3-state Potts model on the fluorite lattice, with J₁, J₂ and J₃

The infinite fluorite lattice has sites (0,0,0) of type A and (1,1,−1), (1,1,1) of type B, repeated with periods (2,2,0), (2,0,2) and (0,2,2), with metric R² = x² + y² + z². Each site has one of 3 colours s, and H = Σ J δ(sᵢ, sⱼ), counting each pair once, with couplings labelled by symmetry class.

class | R² | example | pairs per site
1 | 3 | (0,0,0) to (1,1,1), A–B | 8/3
2 | 4 | (−1,1,1) to (1,1,1), B–B | 2
3 | 8 | (−1,−1,1) to (1,1,1), B–B | 4

Bound the ground-state energy per site, E₀, for (J₁, J₂, J₃) = (3, 1, 3), (−4, 3, 1) and (2, 1, 1).

With spatial averages P = ⟨δ(sᵢ, sⱼ)⟩, the energy per site is E = (8/3)J₁P₁ + 2J₂P₂ + 4J₃P₃. An inequality that holds in every state of a small cluster can be averaged over all the cluster's symmetry images. That makes it a linear constraint on these moments in any configuration, periodic or not. Below, a, b, c, … are the values on a cluster's sites, in order, and brackets give the classes of their pairs. Each step adds a constraint that the last optimum violates, and minimizes E again. The steps were picked from a wider search, with the final certificate known.

For (3, 1, 3), E = 8P₁ + 2P₂ + 12P₃. Term by term, E ≥ 0 at the moments (P₁, P₂, P₃) = (0, 0, 0).
On the tetrahedron a (1,1,−1), b (0,0,0), c (1,−1,1), d (−1,1,1) [ab, bc, bd in class 1; ac, ad, cd in 3], unit weights give ⟨Σ N²⟩ = 4 + 6P₁ + 6P₃ ≥ 4+1+1, or L₁ = −1 + 3P₁ + 3P₃ ≥ 0. Here N is the total weight of the sites of one colour, and 3 integers with a given sum have the least Σ N² when as equal as possible. It was −1 at the last optimum; now linear programming gives E ≥ 8/3 at (1/3, 0, 0).
On the regular tetrahedron a (1,−1,−1), b (3,1,−1), c (3,−1,1), d (1,1,1) [all pairs in class 3], unit weights give ⟨Σ N²⟩ = 4 + 12P₃ ≥ 4+1+1, or L₂ = −1 + 6P₃ ≥ 0. It was −1; now E ≥ 10/3 at (1/6, 0, 1/6).
On the square a (−1,−1,1), b (1,−1,1), c (−1,1,1), d (1,1,1) [ab, ac, bd, cd in 2; ad, bc in 3], unit weights give ⟨Σ N²⟩ = 4 + 8P₂ + 4P₃ ≥ 4+1+1, or L₃ = −1 + 4P₂ + 2P₃ ≥ 0. It was −2/3; now E ≥ 11/3 at (1/6, 1/6, 1/6).
On the centred tetrahedron a (−1,−1,−1), b (1,1,−1), c (0,0,0), d (1,−1,1), e (−1,1,1) [ac, bc, cd, ce in 1; ab, ad, ae, bd, be, de in 3], unit weights give ⟨Σ N²⟩ = 5 + 8P₁ + 12P₃ ≥ 4+4+1, or L₄ = −1 + 2P₁ + 3P₃ ≥ 0. It was −1/6; now E ≥ 25/6 at (0, 1/12, 1/3).
On a (0,0,0), b (−1,−1,1), c (1,−1,1), d (−1,1,1), e (1,1,1) [ab, ac, ad, ae in 1; bc, bd, ce, de in 2; be, cd in 3], unit weights give ⟨Σ N²⟩ = 5 + 8P₁ + 8P₂ + 4P₃ ≥ 4+4+1, or L₅ = −1 + 2P₁ + 2P₂ + P₃ ≥ 0. It was −1/2; now E ≥ 13/3 at (1/4, 1/6, 1/6).
The certificate is E − 13/3 = (1/3)L₂ + 3L₄ + L₅, in which no term is negative. From above, a search of periodic cells suggests colour 1 at (1,1,1), (3,3,3); colour 2 at (3,1,1), (3,3,1), (1,1,3), (1,3,3); otherwise colour 3, with periods (4,0,0), (0,4,0), (0,0,4) (12-site cell). Per cell 8 of 32, 4 of 24 and 8 of 48 pairs are alike, which matches the optimum, so E₀ = 13/3.
Relative to the ordering energy (a uniformly random configuration’s energy minus this one’s), 22/3 − 13/3 = 3, the gap went 144%, 56%, 33%, 22%, 5.6%, 0, and dropping one constraint reopens it to 17% (L₄) or 5.6% (L₅). Dropping just L₂ costs nothing. For general couplings the multipliers are (J₂ + 2J₃ − 2J₁)/3 on L₂, (4J₁ − 3J₂)/3 on L₄ and J₂ on L₅. Varying J₂ alone, the proof holds for 0 ≤ J₂ ≤ 4. Below 0 the structure is beaten by colour 1 where y ≡ 1 mod 4; colour 2 for 0, 2; otherwise colour 3 (6-site cell), with moments (0, 2/3, 1/3).

For (−4, 3, 1), E = −(32/3)P₁ + 6P₂ + 4P₃. With L₁ to L₅, E ≥ −9 at (1, 1/6, 1/6).
On (0,0,0), (−1,1,1), (1,1,1) [ab, ac in 1; bc in 2], weights −1, 1, 1 give ⟨Σ N²⟩ = 3 − 4P₁ + 2P₂ ≥ 1, or L₆ = 1 − 2P₁ + P₂ ≥ 0. It was −5/6; now E ≥ −41/9 at (7/12, 1/6, 1/6).
On the sites of L₁, weights 1, −1, 1, 1 give ⟨Σ N²⟩ = 4 − 6P₁ + 6P₃ ≥ 1+1, or L₇ = 1 − 3P₁ + 3P₃ ≥ 0. It was −1/4; now E ≥ −194/45 at (17/30, 2/15, 7/30).
On the tetrahedron a (0,0,0), b (1,−1,1), c (−1,1,1), d (1,1,1) [ab, ac, ad in 1; bd, cd in 2; bc in 3], weights −1, 1, 1, 1 give ⟨Σ N²⟩ = 4 − 6P₁ + 4P₂ + 2P₃ ≥ 1+1, or L₈ = 1 − 3P₁ + 2P₂ + P₃ ≥ 0. It was −1/5; now E ≥ −34/9 at (2/3, 1/3, 1/3).
On the sites of L₅, weights −2, 1, 1, 1, 1 give ⟨Σ N²⟩ = 8 − 16P₁ + 8P₂ + 4P₃ ≥ 1+1, or L₉ = 3 − 8P₁ + 4P₂ + 2P₃ ≥ 0. It was −1/3; now E ≥ −11/3 at (1/2, 1/6, 1/6).
The certificate is E + 11/3 = (1/6)L₂ + (1/6)L₃ + (4/3)L₉. Take colour 1 at (1,1,1), (3,3,3); colour 2 at (3,1,1), (1,3,3); otherwise colour 3, with periods (4,0,0), (0,4,0), (0,0,4) (12-site cell). Per cell 16 of 32, 4 of 24 and 8 of 48 pairs are alike, which matches the optimum, so E₀ = −11/3.
Relative to the ordering energy, −2/9 + 11/3 = 31/9, the gap went 155%, 26%, 19%, 3.2%, 0, and dropping one constraint reopens it to 3.2% (L₉). Dropping just L₂ or L₃ costs nothing. As P₂ = 1/6 − (1/12)L₂ + (1/4)L₃, any configuration within ε of E₀ has 1/6 − (1/2)ε ≤ P₂ ≤ 1/6 + (3/2)ε.

For (2, 1, 1), E = (16/3)P₁ + 2P₂ + 4P₃. With L₁ to L₉, E ≥ 2 at (0, 1/3, 1/3).
The certificate is E − 2 = L₄ + L₅ + (4/3)P₁. Take colour 1 at (0,0,0), (0,2,2); colour 2 at (1,1,1), (1,3,1); otherwise colour 3, with periods (2,0,2), (2,0,−2), (0,4,0) (6-site cell). Per cell 0 of 16, 4 of 12 and 8 of 24 pairs are alike, which matches the optimum, so E₀ = 2.
Relative to the ordering energy, 34/9 − 2 = 16/9, dropping one constraint reopens the gap to 28% (L₅). Dropping just L₄ costs nothing. The simpler choice of colour 1 where x + y + z ≡ 3 mod 4; colour 2 for 1; otherwise colour 3 (3-site cell) has moments (0, 0, 1), so the certificate's nonzero term is L₄ = 2, and it lies 2 above the lower bound.

The searches whose results were kept took 0.4 s.